Raising a lower bound with many small moment matrices: 3 electrons in 3 orbitals of the radical [O]SCl with its S–Cl bond stretched to 2.75 Å

The radical ClOS (SMILES [O]SCl), with its S–Cl bond stretched from 2.06 to 2.75 Å. Bond lengths in Å: O–S 1.45. We keep 3 electrons in 3 localized ROHF/def2-SVP orbitals of the doublet, and freeze the other 38. Filled in the mean field: 1 = σ(S–Cl). Half filled: 2 = π*(O–S). Empty: 3 = σ*(O–S–Cl).

Let a_p and b_p remove an up and a down electron from orbital p, and E_pq = a_p†a_q + b_p†b_q. Then H = Σ h_pq E_pq + ½ Σ (pq|rs) (E_pq E_rs − δ_qr E_ps) is defined by these rounded integrals, with h_pq = h_qp and (pq|rs) = (qp|rs) = (rs|pq). Any others are set to zero. That can drop small repulsion integrals. With that and the rounding, this H is only a model of the active space. Energies are in millihartree.
h11 = −1143, h22 = −968, h33 = −957, h13 = 33
(11|11) = 419, (11|22) = 253, (11|33) = 340, (22|22) = 453, (22|33) = 346, (33|33) = 369
(12|12) = 6, (13|13) = 110, (23|23) = 14
(11|13) = 52, (22|13) = −88, (33|13) = −34
(12|23) = −8

E₀ is the lowest energy of this finite-basis H for N↑ = 2 up and N↓ = 1 down electrons. Write u_p = a_p†a_p and d_p = b_p†b_p for the occupations. ⟨H⟩ is linear in the moments, the expectation values of normal-ordered products, which make up the reduced density matrices (RDMs). As H is real, we can take the state to be real, so that a product and its adjoint have the same moment. Minimizing ⟨H⟩ over all values of the moments that meet a chosen set of necessary conditions is a semidefinite program, and gives a lower bound (the variational 2-RDM method, or bootstrap).

The N-representability conditions that we impose are:
- Sum rules: ⟨(N↑ − 2)X⟩ = ⟨(N↓ − 1)X⟩ = 0, where X is 1, a_p†a_q or b_p†b_q.
- Box bounds: a product of occupations has a moment between 0 and 1, and any other moment is within ±0.5.
- ⟨A†A⟩ ≥ 0 for each single operator A that is a product of one or two creators or annihilators.
- The square O†O has ⟨O†O⟩ ≥ 0 for every real combination O of the operators in a chosen basis, so that their moment matrix ⟨A†B⟩ is positive semidefinite. It has a block for each way of changing N↑ and N↓: a†a (with b†b and 1), a†b, b†a, aa, ba, bb, a†a†, a†b†, b†b†, a, b, a† and b†. Complete blocks give the P (pair), Q (hole pair) and G (particle–hole) conditions.

This H is small enough to diagonalize, so we do that first. To make a trial state, we take the main kets of the exact lowest state, and optimize and round their amplitudes. This trial state, which we don't normalize, gives an upper bound. In its kets, pq creates the singlet pair a_p†b_q† + a_q†b_p†, pp creates a_p†b_p†, and a lone p creates a_p†.
ψ = 50|11 2⟩ − 11|33 2⟩ + 5|12 3⟩
Its energy is U ≈ −2361.271, and its correlation energy, counted from its first ket, is 26. The orbitals hold 1.89, 1.00 and 0.11 electrons. By the gap we mean U minus the lower bound, and by a gain or loss a rise or fall of the lower bound. We also solve with complete blocks beforehand, and use that bound and E₀ to judge our progress and decide when to stop.

We start with an empty basis. The bound is then −3005.

Small matrices are cheaper than large ones, so instead of enlarging that basis we now choose small sets of operators of one type, and require each set's own moment matrix to be positive semidefinite. Sets may overlap. A step can start a new set, extend one, or merge two, and its cost is the number of new entries below the diagonal. At each step we look for moves that would rule out the current minimizer, and shortlist them by cheap estimates that use ψ. We try each candidate by solving again, and keep the one that gains most for its cost. Those that we show or work through are picked afterwards: the best of each sort of move, and a random sample of the others. Choices are made before rounding, and ties or very near ties are broken arbitrarily. Gains, losses and computed bounds follow from the rounded gaps, so a very small gain or loss shows as zero. Moments, matrix entries, weights and other diagnostics are each rounded from unrounded values, so they can disagree in the last digits, or show as zero when small. Numbers are computed in floating point unless they are called proved. Proved bounds are rounded outwards, and the windows between them come from the printed numbers, as do percentages. By the minimizer we mean the optimal moments, taken near their analytic centre if they aren't unique.

The dual solution is a certificate: it writes ⟨H⟩ as the bound plus nonnegative terms, such as weighted squares. A term's slack is its value in ψ, so the slacks add up to the gap and show where the bound, or ψ, falls short. In a tight certificate, an operator's square can therefore have a large weight only if the operator nearly annihilates ψ. A certificate's split into squares isn't unique, so squares that we quote in different places can come from different splits.

Step 1. The gap is 644. We try 20 candidates, and show 4.
Terms with most slack, taking at most one from each block: 220(0.5 + ⟨a1†b3†b1a3⟩) has 110; 158(0.5 − ⟨d2a1†a3⟩) has 79.
The minimizer has ⟨a1†b3†b1a3⟩ = −0.5 (0.00 in ψ; coefficient 220 in ⟨H⟩, counting every term with this moment), ⟨u1⟩ = 1, ⟨u3⟩ = 0, ⟨d1⟩ = 1, ⟨d3⟩ = 0, ⟨u1d3⟩ = 0 and ⟨u3d1⟩ = 0. For O = a1†b3† + a3†b1†,
⟨O†O⟩ = [1 − ⟨u1⟩ − ⟨d3⟩ + ⟨u1d3⟩] + [1 − ⟨u3⟩ − ⟨d1⟩ + ⟨u3d1⟩] + 2⟨a1†b3†b1a3⟩ = 0.00 + 0.00 − 1.00 = −1.00, against 0.01 in ψ.
candidate | a violated O | ⟨O†O⟩ | in ψ | cost | gain
start {a1†b1, a1†b3, a3†b3} | a1†b1 − a1†b3 − 0.9 a3†b3 | −3.3 | 0.01 | 3 | 294
start {a1†b1, a3†b3} | a1†b1 − a3†b3 | −1.0 | 0.01 | 1 | 110
start {a1†b1†, a3†b1†} | a1†b1† + a3†b1† | −2.0 | 0.05 | 1 | 162
start {a1†b3†, a3†b1†} | a1†b3† + a3†b1† | −1.0 | 0.01 | 1 | 110
We start {a1†b1†, a3†b1†}.

Step 2. The gap is 482. We try 22 candidates, and show 5.
The off-diagonal moments that lower the minimizer's energy most, relative to ψ, are ⟨a1†b3†b1a3⟩ = −0.5 (0.00 in ψ; coefficient 220 in ⟨H⟩), ⟨d2a1†a3⟩ = 0.5 (0.00 in ψ; coefficient −176 in ⟨H⟩), ⟨u2b1†b3⟩ = 0.5 (0.02 in ψ; coefficient −176 in ⟨H⟩) and ⟨a1†b1†b3a3⟩ = −0.5 (−0.21 in ψ; coefficient 220 in ⟨H⟩).
The minimizer has ⟨a1†b3†b1a3⟩ = −0.5 (0.00 in ψ; coefficient 220 in ⟨H⟩), ⟨u3⟩ = 0, ⟨d3⟩ = 0, ⟨u1u3⟩ = 0 and ⟨d1d3⟩ = 0. For O = a1†a3 + b1†b3,
⟨O†O⟩ = [⟨u3⟩ − ⟨u1u3⟩] + [⟨d3⟩ − ⟨d1d3⟩] + 2⟨a1†b3†b1a3⟩ = 0.00 + 0.00 − 1.00 = −1.00, against 0.10 in ψ.
candidate | a violated O | ⟨O†O⟩ | in ψ | cost | gain
add a1†b3† to {a1†b1†, a3†b1†} | a1†b1† + a1†b3† | −1.5 | 0.01 | 2 | 213
start {a1†a3, b1†b3} | a1†a3 + b1†b3 | −1.0 | 0.10 | 1 | 110
start {a1†b1, a1†b3} | a1†b1 − a1†b3 | −1.5 | 0.01 | 1 | 103
start {a2†b1, a3†b2} | a2†b1 + a3†b2 | −1.0 | 0 | 1 | 8
start {b2a1, b2a3} | b2a1 − b2a3 | −1.0 | 0.02 | 1 | 48
We start {a1†a3, b1†b3}.

Step 3. The gap is 372. We try 22 candidates, and show 6.
Terms with most slack: 143(0.5 − ⟨u2b1†b3⟩) has 69; 137(0.5 + ⟨u1b1†b3⟩) has 69; 220(0.5 + ⟨a1†b1†b3a3⟩) has 65.
The minimizer has ⟨u1b1†b3⟩ = −0.5 (0.00 in ψ; coefficient 104 in ⟨H⟩), ⟨b1†b3⟩ = 0.25 (0.02 in ψ; coefficient 66 in ⟨H⟩), ⟨d1⟩ = 1, ⟨d3⟩ = 0, ⟨u1d1⟩ = 1 and ⟨u1d3⟩ = 0. For O = a1†b1 − a1†b3,
⟨O†O⟩ = [⟨d1⟩ − ⟨u1d1⟩] + [⟨d3⟩ − ⟨u1d3⟩] − 2[⟨b1†b3⟩ − ⟨u1b1†b3⟩] = 0.00 + 0.00 − 1.50 = −1.50, against 0.01 in ψ.
candidate | a violated O | ⟨O†O⟩ | in ψ | cost | gain
add a1†b3† to {a1†b1†, a3†b1†} | a1†b1† + a1†b3† | −1.5 | 0.01 | 2 | 103
start {a1†a3, d2} | a1†a3 − d2 | −1.0 | 0.06 | 1 | 54
start {a1†b1, a1†b3} | a1†b1 − a1†b3 | −1.5 | 0.01 | 1 | 102
start {a1†b2, a3†b2} | a1†b2 + a3†b2 | −1.0 | 0 | 1 | 54
start {a2†b3, a3†b2} | a2†b3 − a3†b2 | −1.0 | 0 | 1 | 14
start {a1†b1†, a1†b3†} | a1†b1† + a1†b3† | −1.5 | 0.01 | 1 | 102
We start {a1†b1, a1†b3}.

Step 4. The gap is 269.8. We try 23 candidates, and show 8.
Slack in each block or other part of the certificate, leaving out any that rounds to zero: box bounds 250, single operators 1, a†a 11, a†b 4, a†b† 4.
Terms with most slack: 220(0.5 + ⟨a1†b1†b3a3⟩) has 65; 108(0.5 − ⟨d2a1†a3⟩) has 54; 100(0.5 + ⟨u3b1†b3⟩) has 52.
Off the diagonal, the energy is lowered most by ⟨a1†b3†b1a3⟩ = −0.46 (0.00 in ψ; coefficient 220 in ⟨H⟩), ⟨d2a1†a3⟩ = 0.5 (0.00 in ψ; coefficient −176 in ⟨H⟩) and ⟨u2b1†b3⟩ = 0.5 (0.02 in ψ; coefficient −176 in ⟨H⟩).
candidate | a violated O | ⟨O†O⟩ | in ψ | cost | gain
add a3†b3† to {a1†b1†, a3†b1†} | a1†b1† + 0.9 a3†b3† | −0.52 | 0.43 | 2 | 68.8
start {a1†b2, a3†b2} | a1†b2 + a3†b2 | −1.0 | 0 | 1 | 54.0
start {a2†b2, a3†b3} | a2†b2 − 0.8 a3†b3 | −0.66 | 0.009 | 1 | 13.5
start {a2†b3, a3†b2} | a2†b3 − a3†b2 | −1.0 | 0 | 1 | 14.0
start {b1†a3, b3†a1} | b1†a3 − 0.9 b3†a1 | −0.52 | 0.45 | 1 | 24.7
start {b1a1, b3a3} | b3a3 + 0.9 b1a1 | −0.52 | 0.43 | 1 | 43.3
start {b2a1, b3a2, b2a3} | b2a1 − b2a3 − 0.8 b3a2 | −2.3 | 0.01 | 3 | 65.9
start {b2a1, b2a3} | b2a1 − b2a3 | −1.0 | 0.02 | 1 | 48.3
We start {a1†b2, a3†b2}.

Step 5. The gap is 215.8. We try 21 candidates, and show 8.
The minimizer has ⟨u3b1†b3⟩ = −0.5 (0.02 in ψ; coefficient −68 in ⟨H⟩), ⟨u3d1⟩ = 0.35 and ⟨u3d3⟩ = 0.18. For O = b3a3 + 0.8 b1a3,
⟨O†O⟩ = ⟨u3d3⟩ + 0.64⟨u3d1⟩ + 1.6⟨u3b1†b3⟩ = 0.18 + 0.22 − 0.80 = −0.40, against 0.084 in ψ.
candidate | a violated O | ⟨O†O⟩ | in ψ | cost | gain
add u3 to {a1†a3, b1†b3} | b1†b3 + 0.7 u3 + 0.6 a1†a3 | −0.40 | 0.13 | 2 | 38.2
add a3†b3† to {a1†b1†, a3†b1†} | a1†b1† + 0.9 a3†b3† | −0.52 | 0.43 | 2 | 66.5
start {a2†a1, b3†b2} | a2†a1 − b3†b2 | −1.0 | 0.02 | 1 | 8.0
start {a1†b2, a2†b1} | a1†b2 − a2†b1 | −1.0 | 0 | 1 | 6.0
start {a2†b1, a2†b3} | a2†b1 + a2†b3 | −1.5 | 0 | 1 | 52.1
start {b1†a3, b3†a1} | b1†a3 − 0.9 b3†a1 | −0.52 | 0.45 | 1 | 24.7
start {b1a3, b3a3} | b3a3 + 0.8 b1a3 | −0.40 | 0.084 | 1 | 21.0
start {a2†b1†, a2†b3†} | a2†b1† − a2†b3† | −1.5 | 0.02 | 1 | 49.1
We start {a2†b1, a2†b3}.

Step 6. The gap is 163.7. We try 19 candidates, and show 7.
Slack by part: box bounds 143, single operators 2, a†a 11, a†b 3, a†b† 5.
Off the diagonal, the energy is lowered most by ⟨u2b1†b3⟩ = 0.5 (0.02 in ψ; coefficient −176 in ⟨H⟩), ⟨a1†b1†b3a3⟩ = −0.5 (−0.21 in ψ; coefficient 220 in ⟨H⟩), ⟨d1a1†a3⟩ = −0.5 (−0.09 in ψ; coefficient 104 in ⟨H⟩) and ⟨a1†a3⟩ = −0.5 (−0.09 in ψ; coefficient 66 in ⟨H⟩).
The minimizer has ⟨a1†b3†b2a2⟩ = 0.5 (0.00 in ψ; coefficient −16 in ⟨H⟩), ⟨u1⟩ = 1, ⟨d2⟩ = 0, ⟨u1u2⟩ = 1 and ⟨d2d3⟩ = 0. For O = a2†a1 − b3†b2,
⟨O†O⟩ = [⟨u1⟩ − ⟨u1u2⟩] + [⟨d2⟩ − ⟨d2d3⟩] − 2⟨a1†b3†b2a2⟩ = 0.00 + 0.00 − 1.00 = −1.00, against 0.02 in ψ.
candidate | a violated O | ⟨O†O⟩ | in ψ | cost | gain
start {a2†a1, b3†b2} | a2†a1 − b3†b2 | −1.0 | 0.02 | 1 | 8.0
start {a2†a3, b2†b3} | a2†a3 + b2†b3 | −1.0 | 0.05 | 1 | 14.0
start {a1†b2, a2†b1} | a1†b2 − a2†b1 | −1.0 | 0 | 1 | 6.0
start {a1†b3, a3†b1} | a1†b3 − 0.4 a3†b1 | −0.24 | 0.030 | 1 | 57.6
start {a2†b1, a3†b2} | a2†b1 + a3†b2 | −1.0 | 0 | 1 | 8.0
start {b2a1, b3a2} | b2a1 − b3a2 | −1.0 | 0.01 | 1 | 8.0
start {b3a2, b2a3} | b3a2 + b2a3 | −1.0 | 0.05 | 1 | 14.0
We start {a1†b3, a3†b1}.

Step 7. The gap is 106.1. We try 20 candidates, and show 7.
Off the diagonal, the energy is lowered most by ⟨u2b1†b3⟩ = 0.5 (0.02 in ψ; coefficient −176 in ⟨H⟩), ⟨a1†b3†b1a3⟩ = −0.22 (0.00 in ψ; coefficient 220 in ⟨H⟩), ⟨d1a1†a3⟩ = −0.5 (−0.09 in ψ; coefficient 104 in ⟨H⟩) and ⟨a1†b1†b3a3⟩ = −0.34 (−0.21 in ψ; coefficient 220 in ⟨H⟩).
The minimizer has ⟨a1†b3†b2a2⟩ = 0.5 (0.00 in ψ; coefficient −16 in ⟨H⟩), ⟨u1d3⟩ = 0.05 and ⟨u2d2⟩ = 0. For O = b2a2 − 0.9 b3a1,
⟨O†O⟩ = ⟨u2d2⟩ + 0.81⟨u1d3⟩ − 1.8⟨a1†b3†b2a2⟩ = 0.00 + 0.04 − 0.90 = −0.86, against 0 in ψ.
candidate | a violated O | ⟨O†O⟩ | in ψ | cost | gain
start {a2†a1, b3†b2} | a2†a1 − b3†b2 | −1.0 | 0.02 | 1 | 8.0
start {a2†a3, b3†b2} | a2†a3 + b3†b2 | −1.0 | 0.02 | 1 | 14.0
start {a1†b3, a2†b2} | a2†b2 + 0.9 a1†b3 | −0.77 | 0.009 | 1 | 8.0
start {a2†b1, a3†b2} | a2†b1 + a3†b2 | −1.0 | 0 | 1 | 8.0
start {a2†b3, a3†b2} | a2†b3 − a3†b2 | −1.0 | 0 | 1 | 14.0
start {b3a1, b2a2} | b2a2 − 0.9 b3a1 | −0.86 | 0 | 1 | 8.0
start {a1†b2†, a2†b3†} | a2†b3† − 0.8 a1†b2† | −0.65 | 0.011 | 1 | 7.9
We start {a2†a3, b3†b2}.

Step 8. The gap is 92.1. We try 18 candidates, and show 4.
Terms with most slack: the square of a1†b3 − 0.48 a3†b1 with weight 231 has 14; 28(0.5 + ⟨a2†b3†b2a3⟩) has 14; the square of b1†b3 + 0.98 a1†a3 with weight 112 has 11.
The minimizer has ⟨a2†b3†b2a3⟩ = −0.5 (0.00 in ψ; coefficient 28 in ⟨H⟩), ⟨d2⟩ = 0, ⟨d3⟩ = 0.22, ⟨u2d2⟩ = 0 and ⟨u3d3⟩ = 0.16. For O = a2†b2 − 0.9 a3†b3,
⟨O†O⟩ = [⟨d2⟩ − ⟨u2d2⟩] + 0.81[⟨d3⟩ − ⟨u3d3⟩] + 1.8⟨a2†b3†b2a3⟩ = 0.00 + 0.05 − 0.90 = −0.85, against 0.009 in ψ.
candidate | a violated O | ⟨O†O⟩ | in ψ | cost | gain
start {a1†a2, b3†b2} | b3†b2 − 0.8 a1†a2 | −0.65 | 0.011 | 1 | 7.9
start {a2†a1, b1†b2} | a2†a1 + b1†b2 | −1.0 | 0.02 | 1 | 6.0
start {a2†b2, a3†b3} | a2†b2 − 0.9 a3†b3 | −0.85 | 0.009 | 1 | 14.0
start {b2a2, b1a3} | b2a2 − 0.9 b1a3 | −0.85 | 0.008 | 1 | 8.0
We start {a2†b2, a3†b3}.

Step 9. The gap is 78.1. We try 18 candidates, and show 6.
candidate | a violated O | ⟨O†O⟩ | in ψ | cost | gain
start {a2†a1, b2†b3} | a2†a1 − 0.8 b2†b3 | −0.66 | 0.005 | 1 | 7.6
start {a1†b2, a2†b1} | a1†b2 − a2†b1 | −1.0 | 0 | 1 | 6.0
start {a1†b2, a2†b3} | a1†b2 + a2†b3 | −1.0 | 0 | 1 | 8.0
start {b2a2, b1a3} | b2a2 − 0.9 b1a3 | −0.85 | 0.008 | 1 | 7.9
start {a1†b2†, a2†b3†} | a2†b3† − 0.8 a1†b2† | −0.65 | 0.011 | 1 | 7.6
start {a1†b3†, a2†b2†} | a2†b2† − 0.9 a1†b3† | −0.85 | 0.008 | 1 | 7.9
We start {a1†b2, a2†b3}.

Step 10. The gap is 70.1. We try 18 candidates, and show 7.
Slack by part: box bounds 41, a†a 11, a†b 16, a†b† 2.
The minimizer has ⟨a2†b2†b1a3⟩ = 0.5 (0.00 in ψ; coefficient −16 in ⟨H⟩), ⟨d1⟩ = 0.78, ⟨d2⟩ = 0.00, ⟨u2d1⟩ = 0.78 and ⟨u3d2⟩ = 0.00. For O = a2†b1 + a3†b2,
⟨O†O⟩ = [⟨d1⟩ − ⟨u2d1⟩] + [⟨d2⟩ − ⟨u3d2⟩] − 2⟨a2†b2†b1a3⟩ = 0.00 + 0.00 − 1.00 = −1.00, against 0 in ψ.
candidate | a violated O | ⟨O†O⟩ | in ψ | cost | gain
merge {a2†b1, a2†b3} and {a1†b2, a2†b3} | a1†b2 − a2†b1 | −1.0 | 0 | 1 | 6.0
start {a1†a2, b3†b2} | b3†b2 − 0.8 a1†a2 | −0.65 | 0.011 | 1 | 7.6
start {a1†b1, a2†b2} | a2†b2 − 0.9 a1†b1 | −0.85 | 0.034 | 1 | 5.9
start {a1†b3, a2†b2} | a2†b2 + 0.9 a1†b3 | −0.77 | 0.009 | 1 | 7.7
start {a2†b1, a3†b2} | a2†b1 + a3†b2 | −1.0 | 0 | 1 | 8.0
start {b2a2, b1a3} | b2a2 − 0.9 b1a3 | −0.85 | 0.008 | 1 | 7.9
start {a2†b1†, a3†b2†} | a2†b1† − 0.5 a3†b2† | −0.31 | 0.15 | 1 | 7.2
We start {a2†b1, a3†b2}.

Step 11. The gap is 62.1. We try 18 candidates, and show 7.
The minimizer has ⟨a1†b2†b3a2⟩ = 0.5 (0.02 in ψ; coefficient −16 in ⟨H⟩), ⟨u2⟩ = 1.00, ⟨d2⟩ = 0.00, ⟨u1u2⟩ = 0.77 and ⟨d2d3⟩ = 0. For O = b3†b2 − 0.8 a1†a2,
⟨O†O⟩ = [⟨d2⟩ − ⟨d2d3⟩] + 0.64[⟨u2⟩ − ⟨u1u2⟩] − 1.6⟨a1†b2†b3a2⟩ = 0.00 + 0.15 − 0.80 = −0.65, against 0.011 in ψ.
candidate | a violated O | ⟨O†O⟩ | in ψ | cost | gain
merge {a1†b2, a3†b2} and {a2†b1, a3†b2} | a1†b2 − a2†b1 | −1.0 | 0 | 1 | 6.0
start {a1†a2, b3†b2} | b3†b2 − 0.8 a1†a2 | −0.65 | 0.011 | 1 | 7.6
start {a2†a3, b2†b1} | a2†a3 − 0.5 b2†b1 | −0.30 | 0.15 | 1 | 7.2
start {a1†b1, a2†b2} | a2†b2 − 0.9 a1†b1 | −0.85 | 0.034 | 1 | 5.9
start {a1†b3, a2†b2} | a2†b2 + 0.9 a1†b3 | −0.77 | 0.009 | 1 | 7.7
start {a2†b2, a3†b1} | a2†b2 + 0.5 a3†b1 | −0.32 | 0.15 | 1 | 7.2
start {b1a2, b2a3} | b2a3 − 0.5 b1a2 | −0.30 | 0.15 | 1 | 7.2
We start {a1†b3, a2†b2}.

Step 12. The gap is 54.4. We try 18 candidates, and show 7.
Terms with most slack: the square of a1†b3 − 0.48 a3†b1 with weight 230 has 14; the square of b1†b3 + 0.98 a1†a3 with weight 112 has 11.
The minimizer has ⟨a1†b1†b2a2⟩ = −0.5 (0.00 in ψ; coefficient 12 in ⟨H⟩), ⟨u1⟩ = 0.77, ⟨u2⟩ = 1.00, ⟨d1⟩ = 0.78, ⟨d2⟩ = 0.00, ⟨u1d1⟩ = 0.71 and ⟨u2d2⟩ = 0. For O = a2†b2† + 0.8 a1†b1†,
⟨O†O⟩ = [1 − ⟨u2⟩ − ⟨d2⟩ + ⟨u2d2⟩] + 0.64[1 − ⟨u1⟩ − ⟨d1⟩ + ⟨u1d1⟩] + 1.6⟨a1†b1†b2a2⟩ = 0.00 + 0.10 − 0.80 = −0.70, against 0.029 in ψ.
candidate | a violated O | ⟨O†O⟩ | in ψ | cost | gain
merge {a1†b3, a3†b1} and {a1†b3, a2†b2} | a2†b2 + 0.5 a3†b1 | −0.32 | 0.15 | 1 | 6.9
add a2†b2† to {a1†b1†, a3†b1†} | a2†b2† + 0.8 a1†b1† | −0.70 | 0.029 | 2 | 6.0
start {a3†a2, b1†b2} | b1†b2 − 0.5 a3†a2 | −0.30 | 0.15 | 1 | 6.8
start {a2†b2, a3†b1} | a2†b2 + 0.5 a3†b1 | −0.32 | 0.15 | 1 | 6.9
start {b1a1, b2a2} | b2a2 + 0.5 b1a1 | −0.32 | 0.23 | 1 | 5.7
start {b1a2, b2a3} | b2a3 − 0.5 b1a2 | −0.30 | 0.15 | 1 | 6.8
start {a1†b1†, a2†b2†} | a2†b2† + 0.8 a1†b1† | −0.70 | 0.029 | 1 | 5.9
We merge {a1†b3, a3†b1} and {a1†b3, a2†b2}.

Step 13. The gap is 47.5. We try 18 candidates, and show 8.
candidate | a violated O | ⟨O†O⟩ | in ψ | cost | gain
merge {a1†b2, a3†b2} and {a2†b1, a3†b2} | a1†b2 − a2†b1 | −1.0 | 0 | 1 | 6.0
add a2†b2 to {a1†b1, a1†b3} | a2†b2 − 0.9 a1†b1 | −0.84 | 0.034 | 2 | 6.3
add a1†b2 to {a2†b1, a2†b3} | a1†b2 − a2†b1 | −1.0 | 0 | 2 | 6.0
start {a1†b1, a2†b2} | a2†b2 − 0.9 a1†b1 | −0.84 | 0.034 | 1 | 5.6
start {a1†b1, a3†b3} | a1†b1 − a3†b3 | −0.32 | 0.009 | 1 | 22.7
start {a1†b2, a2†b1} | a1†b2 − a2†b1 | −1.0 | 0 | 1 | 6.0
start {a1†b1†, a2†b2†} | a2†b2† + 0.9 a1†b1† | −0.77 | 0.037 | 1 | 5.9
start {a1†b2†, a2†b1†} | a2†b1† + 0.8 a1†b2† | −0.64 | 0.059 | 1 | 5.3
We start {a1†b1, a3†b3}.

Step 14. The gap is 24.79. We try 18 candidates, and show 7.
Terms with most slack: 12(0.5 + ⟨a1†b2†b1a2⟩) has 6; 12(0.5 + ⟨a1†b1†b2a2⟩) has 6.
The minimizer has ⟨a1†b2†b1a2⟩ = −0.5 (0.01 in ψ; coefficient 12 in ⟨H⟩), ⟨u1d2⟩ = 0.01 and ⟨u2d1⟩ = 0.89. For O = b2a1 + 0.5 b1a2,
⟨O†O⟩ = ⟨u1d2⟩ + 0.25⟨u2d1⟩ + ⟨a1†b2†b1a2⟩ = 0.01 + 0.22 − 0.50 = −0.27, against 0.26 in ψ.
candidate | a violated O | ⟨O†O⟩ | in ψ | cost | gain
merge {a1†b2, a3†b2} and {a2†b1, a3†b2} | a1†b2 − a2†b1 | −1.0 | 0 | 1 | 6.00
add a2†b2 to {a1†b1, a1†b3} | a1†b1 − a2†b2 | −0.95 | 0.037 | 2 | 6.26
add a2†b1 to {a1†b2, a3†b2} | a1†b2 − a2†b1 | −1.0 | 0 | 2 | 6.00
start {a2†a1, b2†b1} | a2†a1 + 0.5 b2†b1 | −0.26 | 0.26 | 1 | 4.34
start {a1†b2, a2†b1} | a1†b2 − a2†b1 | −1.0 | 0 | 1 | 6.00
start {b2a1, b1a2} | b2a1 + 0.5 b1a2 | −0.27 | 0.26 | 1 | 4.34
start {a1†b1†, a2†b2†} | a2†b2† + 0.9 a1†b1† | −0.85 | 0.037 | 1 | 5.97
We merge {a1†b2, a3†b2} and {a2†b1, a3†b2}.

Steps 15 to 20, showing only what we keep:
step | gap | choice | cost | gain
15 | 18.79 | start {a1†b1, a2†b2} | 1 | 5.71
16 | 13.08 | merge {a1†b1, a1†b3} and {a1†b1, a3†b3} | 1 | 5.08
17 | 8.00 | start {a1†b1, a3†b1} | 1 | 4.25
18 | 3.75 | start {a3†b1, a3†b3} | 1 | 2.59
19 | 1.156 | merge {a1†b1, a3†b1} and {a3†b1, a3†b3} | 1 | 0.469
20 | 0.687 | start {a2†b3, a3†b2} | 1 | 0.263

We stop here, because the gap meets our target of 0.547. We did try 17 more candidates, which would have gained up to 0.196, but we leave them out. We end with 12 sets and 20 entries, for which the bound is −2361.695 and the gap is 0.424:
set | loss if removed
a1†a3, b1†b3 | 0.000
a2†a3, b3†b2 | 0.000
a2†b1, a2†b3 | 54.3
a2†b2, a3†b3 | 13.96
a1†b2, a2†b3 | 8.00
a1†b3, a2†b2, a3†b1 | 99.7
a1†b2, a2†b1, a3†b2 | 42.1
a1†b1, a2†b2 | 5.90
a1†b1, a1†b3, a3†b3 | 88.4
a1†b1, a3†b1, a3†b3 | 7.31
a2†b3, a3†b2 | 0.263
a1†b1†, a3†b1† | 0.000
Merging all the sets of each type would take 43 entries and leave a gap of 0.228.

Completing every block, which gives all of P, Q and G, would leave a gap of 0.228. Adding the T1 and T2 conditions as well, ⟨O†O + OO†⟩ ≥ 0 for every cubic O, would leave 0.228.

For a proof in whole numbers, we take the conditions that we chose, and leave out operators or split blocks wherever that loses little. We then search for whole numbers near their sum-of-squares certificate for 40⟨H⟩, by lattice reduction and simulated annealing. Each Gram matrix Z below is given by its lower triangle. It is positive semidefinite, since in Gaussian elimination every pivot is positive, and so Σ Z_AB ⟨A†B⟩ ≥ 0.

a2†b3: 4251
a2†b1: 2040 2599
Pivots: 4251, 1620

a3†b3: 2198
a2†b2: −560 156
Pivots: 2198, 13

a1†b2: 7563
a2†b3: 320 2672
Pivots: 7563, 2658

a1†b3: 19091
a2†b2: 320 4447
a3†b1: −4400 320 1049
Pivots: 19091, 4442, 0.003

a1†b2: 14129
a3†b2: 5400 4606
a2†b1: −240 320 1709
Pivots: 14129, 2542, 1638

a2†b2: 305
a1†b1: −240 191
Pivots: 305, 2.1

a1†b1: 6430
a3†b3: −5758 5614
a1†b3: −3560 3240 1977
Pivots: 6430, 458, 0.07

a1†b1: 2127
a3†b3: 1358 1214
a3†b1: −200 −120 19
Pivots: 2127, 347, 0.02

a2†b3: 2783
a3†b2: −560 2526
Pivots: 2783, 2413

Sum rules: (N↑ − 2)(−31980 + 2900 u1 − 6400 a1†a3 + 6980 u2 + 6300 u3 + 14668 d1 − 2960 b1†b3 + 20972 d2 + 23786 d3) + (N↓ − 1)(−30508 + 10840 u1 + 3760 a1†a3 − 240 u2 − 1907 d1 − 6400 b1†b3 + 2174 d2 + 1484 d3)
Subtract the averages of all these from 40⟨H⟩. For example, these coefficients of 40⟨H⟩ split as follows:
⟨a1†a3⟩: 2640 = 2640 (sum rules)
⟨u2a1†a3⟩: −6400 = −6400 (sum rules)
⟨d1a1†a3⟩: 4160 = 400 (a†b) + 3760 (sum rules)
⟨a1†b1†b3a3⟩: 8800 = 8800 (a†b)
⟨u2b1†b3⟩: −7040 = −4080 (a†b) − 2960 (sum rules)
⟨a2†b1†b2a3⟩: −640 = −640 (a†b)
⟨u3b1†b3⟩: −2720 = 240 (a†b) − 2960 (sum rules)
The remainder is −94468 + 42⟨u1d3⟩ + 2296⟨u2d2⟩ + 9613⟨d1d2⟩ + 9623⟨d1d3⟩ + 9622⟨d2d3⟩, which by the box bounds is at least −94468.
So E₀ ≥ −94468/40. The computed bound was −2361.695, so this shorter proof gives up 0.005.

With the trial state, we have proved −2361.700 ≤ E₀ ≤ −2361.271, a window of 0.429, or 1.7% of ψ's correlation energy. Our earlier diagonalization gave E₀ ≈ −2361.499, so the lower bound is off by 0.201 and the upper by 0.228.